A particle in an octomino

· A B C
· D E ·
F G H ·

A to H are unit squares. Bound the lowest eigenvalue λ of the continuum −∇² in the lettered region, with ψ = 0 on its walls. How much does λ rise when one square is removed?

Bounds, including those on each rise, are rounded outwards (lower ones down, upper ones up). Gaps and rises come from the printed bounds.

Enlarging the region lowers λ, so the enclosing 4×3 box gives λ ≥ π²(1/16 + 1/9) ≥ 1.713. Rounding it into a disc of the same area 8 also lowers it (Faber–Krahn), so λ ≥ 2.4048²π/8 ≥ 2.271. Along a wall-to-wall chord of length ℓ, the kinetic energy is at least π²/ℓ² per unit probability. Summed over the axis-parallel chords through a point, 1/ℓ² is 1/9 + 1/9 = 2/9 in A, B, G and H; 1/9 + 1/4 = 13/36 in D and E; 1/9 + 1 = 10/9 in C and F. So λ ≥ 2π²/9 ≥ 2.193.

The inscribed 2×3 rectangle ABDEGH gives λ ≤ 13π²/36 ≤ 3.565. A better trial state mixes the normalized ground states of three rectangles, each extended by zero: u₁ on ABDEGH (2×3, level 3.565), u₂ on ABC (3×1, level 10.97) and u₃ on FGH (3×1, level 10.97). Where they overlap, (∫uᵢuⱼ, ∫∇uᵢ·∇uⱼ) is (0.290, 0.637) for u₁u₂ and u₁u₃. These are rounded to the safe side, and ψ = 50u₁ + 3u₂ + 3u₃ has ∫ψ² ≥ 2692 and ∫|∇ψ|² ≤ 9492.16, so λ ≤ 3.527.

Hersch's method gives each shared edge its own number p, and adds p∫ψ² over that edge to the energy on one side and −p∫ψ² on the other, which changes nothing in total. Each square then separates into intervals with these Robin coefficients at their ends (∞ at walls), and λ is at least the lowest square's level. The table gives each interval's two coefficients and its ground state, with rounded constants and coordinates measured within the square, and adds up the exact levels, each rounded down.

square | x ends: ground state | y ends: ground state | level ≥
A | (∞, −0.1): sin(1.50x) | (−0.6, ∞): sin(1.05(1−y)) | 2.26 + 1.10 = 3.36
B | (0.1, 2.5): sin(1.20(1−x) + 0.45) | (−0.3, ∞): sin(1.35(1−y)) | 1.45 + 1.82 = 3.27
C | (−2.5, ∞): sinh(2.46(1−x)) | (∞, ∞): sin(πy) | −6.08 + 9.86 = 3.78
D | (∞, 0): sin(πx/2) | (0.3, 0.6): cos(0.905y − 0.32) | 2.46 + 0.81 = 3.27
E | (0, ∞): cos(πx/2) | (0.6, 0.3): cos(0.905y − 0.59) | 2.46 + 0.81 = 3.27
F | (∞, −2.5): sinh(2.46x) | (∞, ∞): sin(πy) | −6.08 + 9.86 = 3.78
G | (2.5, 0.1): sin(1.20x + 0.45) | (∞, −0.3): sin(1.35y) | 1.45 + 1.82 = 3.27
H | (−0.1, ∞): sin(1.50(1−x)) | (∞, −0.6): sin(1.05y) | 2.26 + 1.10 = 3.36

Hence λ ≥ 3.27, set by B, D, E and G. Subdividing tightens this. Each row below uses the optimal p on its grid for the lower bound, and Rayleigh–Ritz with piecewise biquadratic functions for the upper one. Graded parts grow as 1:3:5:… from both ends.

parts per side | numbers p | functions | lower | upper | gap/upper | time
1 | 9 | 19 | 3.30 | 3.46 | 4.6% | 6 ms
2 equal | 50 | 101 | 3.349 | 3.421 | 2.1% | 10 ms
4 equal | 228 | 457 | 3.380 | 3.414 | 1.0% | 30 ms
8 equal | 968 | 1937 | 3.396 | 3.412 | 0.47% | 90 ms
8 graded | 968 | 1937 | 3.4030 | 3.4099 | 0.20% | 90 ms
16 graded | 3984 | 7969 | 3.4076 | 3.4097 | 0.062% | 0.4 s

The certificate's 3.27 closes 88% of the gap between Faber–Krahn's 2.271 and the upper bound 3.4097.

Removing a square can only raise λ. The same method encloses the new level, here for four of the squares, beside the (uncertified) probability that it held before. Rises are measured from [3.4076, 3.4097].

removed | probability | lower | upper | rise
A | 9.3% | 4.478 | 4.487 | 31% to 32%
B, which cuts off C | 11% | 4.484 | 4.492 | 31% to 32%
C | 0.3% | 3.481 | 3.483 | 2.0% to 2.3%
D | 29% | 7.969 | 8.003 | 133% to 135%